Torsional levels of difluoro(vinyl)borane

Let φ be the F–B–C–C dihedral angle of difluoro(vinyl)borane (SMILES C=CB(F)F). In cm⁻¹, on 2π-periodic functions,

H = −(d/dφ)F(d/dφ) + V, F = 1.78 + 0.1 cos 2φ,
V = 941 − 971 cos 2φ + 30 cos 4φ.

V was fitted to MP2/def2-TZVPP energies along a relaxed scan (rms error 2 cm⁻¹), and F to the inverse reduced moment of inertia; the rounded numbers define H. Let E₀ < E₁ < … be the levels whose states are even in φ and have period π. Bound the ground level E₀ and the spacings above it, and find what they prove about the shape of difluoro(vinyl)borane. All claims are about this model, not about experiment.

Bounds, including derived ones, the tabulated min U and any figure marked "at least" or "at most", are rounded outwards (lower ones down, upper ones up). Percentages come from the printed numbers.

Between 0° and 90°, V peaks at 90° (1942.0). The well at 0° has V = 0.000 and V″ = 3404.00, so its harmonic quantum is √(2·1.88000·3404.00) = 113.133 and its harmonic ground level 56.567.

For any S(φ), Barta's inequality with exp S gives E₀ ≥ min U, where U = V − (FS′)′ − FS′². A cosine series S makes U a polynomial in cos 2φ, whose minimum is checked by Sturm's theorem.

S = 7.4 cos 2φ gives U ≈ 746.05 − 923.79 cos 2φ + 227.91 cos 4φ + 5.48 cos 6φ, with the minimum 54.99 at 8°.

S = 9.80516 cos 2φ − 0.58623 cos 4φ gives a U with the minima 56.1010 at 0° and 56.1007 at 13°.

S = 10.87591 cos 2φ − 1.017106 cos 4φ + 0.073098 cos 6φ gives a U with the minima 56.13879 at 5° and 56.13881 at 17°.

cosines in S | best min U found | distance to the upper bound 56.140958, relative to the zero-point energy 56.1 | time
1 | 54.9 | 2.2% | 80 ms
2 | 56.100 | 0.073% | 100 ms
3 | 56.1387 | 0.0040% | 200 ms
4 | 56.14080 | 0.00028% | 300 ms

Excited levels need another argument. Keep cos mφ for even m ≤ M. Within the omitted waves H ≥ 1.68m², and only the first 2 of them couple back, so a finite matrix bounds every level from below. That floor passes E₁ only from m ≈ √(278.4/1.68) = 12.9. The upper ends are Ritz values, and the results after this table use M = 36. Rows that would repeat the one above are left out.

M | E₀ | E₁ | time
6 | [−151, 81] | [119, 591] | 4 ms
12 | [45, 57] | [80, 300] | 5 ms
18 | [56.1392, 56.1419] | [277.4, 278.6] | 6 ms
24 | [56.140957, 56.140958] | [278.36333, 278.36355] | 9 ms
30 | [56.140957, 56.140958] | [278.363456, 278.363457] | 9 ms

In this table Barta's bound with 4 cosines is passed at M = 24. The lowest harmonic level, 56.567, is too high by at least 0.42.

With E₁ in [278.363456, 278.363457], the spacing E₁ − E₀ is 222.22 to 222.23. The same truncation works in the other sectors, where the bounds are subtracted before rounding. Among sin mφ with even m, the lowest level is 111.80 to 111.81 above E₀. Among cos mφ with odd m, the lowest level is at most 7×10⁻¹⁰ above E₀. Among sin mφ with odd m, the lowest level is 111.80 to 111.81 above E₀. E₀ is about 1885.9 below the lowest peak, at 90°.

Gaps and ratios use the printed bounds unless stated. Intermediate decimals and uncertified values are each rounded from full precision, but the harmonic levels use the printed ones.